Three spinless fermions on a ring with a lattice of four wells

Three spinless fermions (ħ = m = 1) move in the continuum on a ring of circumference 10, with −5 ≤ x ≤ 5, in the potential v(x) = −cos(πx/1.25). They have the softened dipolar repulsion w(r) = 2/(r² + 1)^(3/2) along the chord r = (10/π)|sin(πΔx/10)|. E is the lowest level without flux. What does a flux Φ of half a quantum do?

Bounds, including those on w and one-particle levels, are rounded outwards (lower ones down, upper ones up). Tabulated gaps come from the printed numbers.

The lowest one-particle levels are:
Φ | orbital | free wavenumber | energy to first order in v | certified at least
0 | 1 | 0 | 0 + 0 | −0.152
0 | 2, 3 | ±(1/5)π | 0.197 + 0 ± 0 | 0.003, 0.003
0 | 4, 5 | ±(2/5)π | 0.790 + 0 ± 0.500 | 0.253, 1.246
0 | 6, 7 | ±(3/5)π | 1.777 + 0 ± 0 | 1.885, 1.885
½ | 1, 2 | ±(1/10)π | 0.049 + 0 ± 0 | −0.112, −0.112
½ | 3, 4 | ±(3/10)π | 0.444 + 0 ± 0 | 0.161, 0.161
Dropping w gives E ≥ −0.152 + 0.003 + 0.003 = −0.146, and w ≥ w(10/π) ≥ 0.053 for each of three pairs raises that to 0.013.

A preliminary trial state gives E ≤ 0.27. Bazley's inequality w ≥ P[P(w + c)⁻¹P]⁻¹P − c holds for any projection P and shift c > 0. If P keeps the orbital products with energy under the cutoff 0.27 + 3c, all others stay at or above 0.27, and a finite matrix gives the bound. Projected singly, the pairs in the orbitals (1,2,3), even or odd under exchange, would trade means for harmonic means:
pair | number | ⟨w⟩ | 1/⟨1/(w + 0.2)⟩ − 0.2
(1,2) odd | 1 | 0.434 − 0.320 ≈ 0.114 | 0.092
(1,3) odd | 1 | 0.434 − 0.320 ≈ 0.114 | 0.092
(2,3) odd | 1 | 0.316 − 0.118 ≈ 0.198 | 0.153
First order is about −0.146 + 0.114 + 0.114 + 0.198 ≈ 0.280. The cutoff 0.87 keeps four states and gives 0.205.

Rayleigh–Ritz gives upper bounds, and gaps are relative to w's effect, 0.406.
c | cutoff | states | lower | upper | gap | time
0.2 | 0.87 | 4 | 0.205 | 0.280 | 18% | 20 ms
0.5 | 1.77 | 14 | 0.246 | 0.268 | 5.4% | 20 ms
1 | 3.27 | 34 | 0.2555 | 0.2628 | 1.8% | 30 ms
2 | 6.27 | 92 | 0.25972 | 0.26028 | 0.14% | 30 ms
5 | 15.27 | 395 | 0.260113 | 0.260134 | 0.0052% | 80 ms
10 | 30.27 | 1162 | 0.2601265 | 0.2601280 | 0.00037% | 0.59 s
So 0.2601265 ≤ E ≤ 0.2601280. Even without w, the enclosures of the orbital energies would leave a gap of 7.0×10⁻⁷.

The same method encloses the other state.
state | bound without w | main orbitals and weight | lower | upper | minus E
lowest level at Φ = ½ | −0.063 | degenerate | 0.345526 | 0.345546 | [0.0853980, 0.0854195]
The flux raises the ground state by between 0.0853980 and 0.0854195.

Other repulsions give:
w | ground state at Φ = 0 | at Φ = ½ | shift
0.2/(r² + 1)^(3/2) | [−0.10285, −0.10284] | [−0.01955, −0.01953] | [0.08329, 0.08332]
0.5/(r² + 1)^(3/2) | [−0.04035, −0.04034] | [0.04319, 0.04320] | [0.08353, 0.08355]
1/(r² + 1)^(3/2) | [0.06187, 0.06188] | [0.14593, 0.14594] | [0.08405, 0.08407]
3/(r² + 1)^(3/2) | [0.45165, 0.45167] | [0.53864, 0.53865] | [0.08697, 0.08700]